A quantum Hall bilayer at total filling 2/3 of the n = 3 Landau level, with bare Coulomb repulsion

Spin-polarized electrons, half in each of two infinite planes, are confined to the n = 3 Landau level, at total filling ν = 2/3, with no tunnelling. Lengths are in magnetic lengths ℓ, and energies in e²/ℓ. The pair potential is v(r) = 1/r, with transform v̂(k) = 2π/k. The level's form factor is F = 1 − (3/2)x + (3/8)x² − (1/48)x³, with x = k². Between the layers it is v_o = v(√(r² + d²)), for separations d = 0.6, 1.5 and 3. We bound ε, the least interaction energy per particle less the uniform mean field, in this projected model.

Bounds are rounded outwards: lower ones and their terms down, and upper ones (the trial states' energies) up. Gaps and percentages come from the printed numbers.

A particle has on average aₘ ≥ 0 partners of relative angular momentum m in its own layer, and bₘ ≥ 0 in the other. The guiding centres Rⱼ have three nonnegative structure factors s = ⟨|Σⱼσⱼ exp(ik·Rⱼ)|²⟩/N, averaged over angles. In s₊, σ = 1 and the mean density's peak is removed; in s₋, σ = ±1 by layer; and in sₓ, σ flips the layer. With [f] = ∫s f exp(−x/2) dx, x = k² and Laguerre's Lₘ(x),

aₘ = 2/3 − 2(−1)ᵐ + ([Lₘ]₊ + [Lₘ]₋)/2, bₘ = 2/3 + ([Lₘ]₊ − [Lₘ]₋)/2, [Lₘ]ₓ = (−1)ᵐ(2 − bₘ).

The last relation holds because swapping a pair's labels is, by the statistics, swapping its positions. Likewise aₘ = 0 for even m. With U_± = F²(v̂ ± v̂_o)/(8π), ε = ε₀ + ([U₊]₊ + [U₋]₋)/2, where ε₀ = −½∫(U₊ + U₋) exp(−x/2) dx = −0.35984, rounded down. Since s ≥ 0, any W ≤ U has [W] ≤ [U], and any Y ≥ 0 has [Y] ≥ 0. A certificate is a W whose moment the constraints bound from below. Interval arithmetic proves each inequality for all x > 0.

d = 0.6.
W₊ = 0.0225L₀ + 0.0145L₂ + 0.0115L₄ + 0.0025L₅ + 0.0205L₆ + 0.0025L₇ = 0.074 − 0.228x + 0.4685x²/2 − 0.5685x³/6 + 0.419x⁴/24 − 0.178x⁵/120 + 0.038x⁶/720 − 0.0025x⁷/5040 ≤ U₊
W₋ = 0.0205L₀ + 0.0125L₂ + 0.0105L₄ + 0.0025L₅ + 0.0185L₆ + 0.0025L₇ = 0.067 − 0.208x + 0.4305x²/2 − 0.5245x³/6 + 0.388x⁴/24 − 0.166x⁵/120 + 0.036x⁶/720 − 0.0025x⁷/5040 ≤ U₋

x | 0.5 | 0.8 | 0.9 | 2.4 | 4.7 | 5.3 | 6.3 | 10.5
U₊ | 0.0681 | 0.0004 | 0.0016 | 0.1193 | 0.0007 | 0.0316 | 0.1824 | 0.5409
W₊ | 0.0078 | −0.0003 | 0.0001 | 0.0372 | 0.0007 | 0.0233 | 0.1284 | 0.4607
U₋ | 0.0142 | 0.0001 | 0.0004 | 0.0518 | 0.0004 | 0.0189 | 0.1162 | 0.4055
W₋ | 0.0069 | −0.0002 | 0.0002 | 0.0347 | −0.0015 | 0.0178 | 0.1110 | 0.3983

So [W₊]₊ + [W₋]₋ = 0.242 − 0.148ν + 0.002b₀ + 0.002b₂ + 0.001b₄ + 0.005a₅ + 0.002b₆ + 0.005a₇, and ε ≥ −0.35984 + 0.07166 = −0.28818.

d = 1.5.
W₊ = 0.023L₀ + 0.0145L₂ + 0.011L₄ + 0.0035L₅ + 0.0205L₆ + 0.003L₇ = 0.0755 − 0.2345x + 0.486x²/2 − 0.594x³/6 + 0.441x⁴/24 − 0.1895x⁵/120 + 0.0415x⁶/720 − 0.003x⁷/5040 ≤ U₊
W₋ = W₊ ≤ U₋

x | 0.5 | 0.8 | 2 | 4.9 | 5 | 6.9 | 10.9 | 11.1
U₊ | 0.05539 | 0.00030 | 0.08799 | 0.00481 | 0.00849 | 0.2673 | 0.3772 | 0.3210
W₊ | 0.00772 | −0.00024 | 0.03358 | 0.00312 | 0.00658 | 0.2335 | 0.3712 | 0.3143
U₋ | 0.02690 | 0.00018 | 0.06915 | 0.00447 | 0.00791 | 0.2571 | 0.3719 | 0.3167

So [W₊]₊ + [W₋]₋ = 0.25 − 0.151ν + 0.007a₅ + 0.006a₇, and ε ≥ −0.35984 + 0.07466 = −0.28518.

d = 3. Use the same certificate.

So [W₊]₊ + [W₋]₋ = 0.25 − 0.151ν + 0.007a₅ + 0.006a₇, and ε ≥ −0.35984 + 0.07466 = −0.28518.

Upper bounds come from Hartree–Fock states. In a coherent one every electron is in the layers' even superposition, and in a staggered one each layer has its own shifted copy of the pattern.

State | d = 0.6 | d = 1.5 | d = 3
coherent uniform occupation | −0.1922 | −0.1725 | −0.1577
coherent stripes | −0.2532 (period 7.1) | −0.2280 (period 7.1) | −0.2074 (period 7.1)
coherent triangular Wigner crystal | −0.2442 (of holes) | −0.2217 (of holes) | −0.2018 (of holes)
coherent triangular crystal of 2-particle bubbles | −0.2510 (of holes) | −0.2267 (of holes) | −0.2063 (of holes)
coherent triangular crystal of 3-particle bubbles | −0.2569 (of holes) | −0.2311 (of holes) | −0.2101 (of holes)
coherent triangular crystal of 4-particle bubbles | −0.2537 (of holes) | −0.2285 (of holes) | −0.2081 (of holes)
coherent triangular crystal of 5-particle bubbles | −0.2448 (of holes) | −0.2213 (of holes) | −0.2023 (of holes)
staggered stripes | −0.2477 (period 7.2) | −0.2484 (period 7.1) | −0.2485 (period 7.1)
staggered triangular Wigner crystal | −0.2298 | −0.2255 | −0.2241
staggered square Wigner crystal | −0.2375 | −0.2302 | −0.2283
staggered square crystal of 2-particle bubbles | −0.2450 | −0.2451 | −0.2449

Optimized lower bounds follow, first from the pair constraints up to a given m, and last with one group of them left out.

Constraints | d = 0.6 | d = 1.5 | d = 3 | Time
s ≥ 0 alone | −0.3599 | −0.3599 | −0.3599 | –
m ≤ 1 | −0.3599 | −0.3599 | −0.3599 | 0.1 s
m ≤ 3 | −0.3599 | −0.3599 | −0.3599 | 0.1 s
m ≤ 5 | −0.3599 | −0.3599 | −0.3599 | 0.2 s
m ≤ 7 | −0.2874 | −0.2836 | −0.2835 | 0.4 s
m ≤ 11 | −0.2868 | −0.2819 | −0.2817 | 0.5 s
m ≤ 15 | −0.2867 | −0.2818 | −0.2816 | 0.7 s
m ≤ 19 | −0.2867 | −0.2818 | −0.2816 | 0.8 s
m ≤ 19 without the statistics' zeros | −0.2867 | −0.2820 | −0.2818 | –
m ≤ 18 without aₘ ≥ 0 | −0.2918 | −0.2902 | −0.2902 | –
m ≤ 19 without bₘ ≥ 0 | −0.2885 | −0.2819 | −0.2816 | –
m ≤ 19 without sₓ ≥ 0 | −0.2867 | −0.2818 | −0.2816 | –

With gaps relative to the best trial energy:
At d = 0.6, −0.2867 ≤ ε ≤ −0.2569 (12%).
At d = 1.5, −0.2818 ≤ ε ≤ −0.2484 (13%).
At d = 3, −0.2816 ≤ ε ≤ −0.2485 (13%).

The first amplitudes at the relaxations' optima are uncertified, and 0 means under 0.0005.

m | 0 | 1 | 2 | 3 | 4 | 5 | 6 | 7
pseudopotential Vₘ in a layer | 0.447 | 0.325 | 0.333 | 0.288 | 0.297 | 0.264 | 0.281 | 0.226
d = 0.6, Vₘ across | 0.371 | 0.310 | 0.292 | 0.272 | 0.260 | 0.245 | 0.232 | 0.213
d = 0.6, aₘ | 0 | 1.94 | 0 | 0.02 | 0 | 0 | 0 | 0
d = 0.6, bₘ | 0 | 0.81 | 0 | 2.54 | 0 | 1.95 | 0 | 0
d = 1.5, Vₘ across | 0.296 | 0.268 | 0.251 | 0.237 | 0.224 | 0.212 | 0.201 | 0.190
d = 1.5, aₘ | 0 | 1.98 | 0 | 0 | 0 | 0 | 0 | 0
d = 1.5, bₘ | 0 | 1.24 | 0 | 1.20 | 0.52 | 2.59 | 0 | 0
d = 3, Vₘ across | 0.220 | 0.208 | 0.198 | 0.189 | 0.181 | 0.173 | 0.166 | 0.160
d = 3, aₘ | 0 | 1.99 | 0 | 0 | 0 | 0 | 0 | 0
d = 3, bₘ | 0 | 1.22 | 0 | 1.16 | 0.98 | 1.34 | 1.01 | 0.99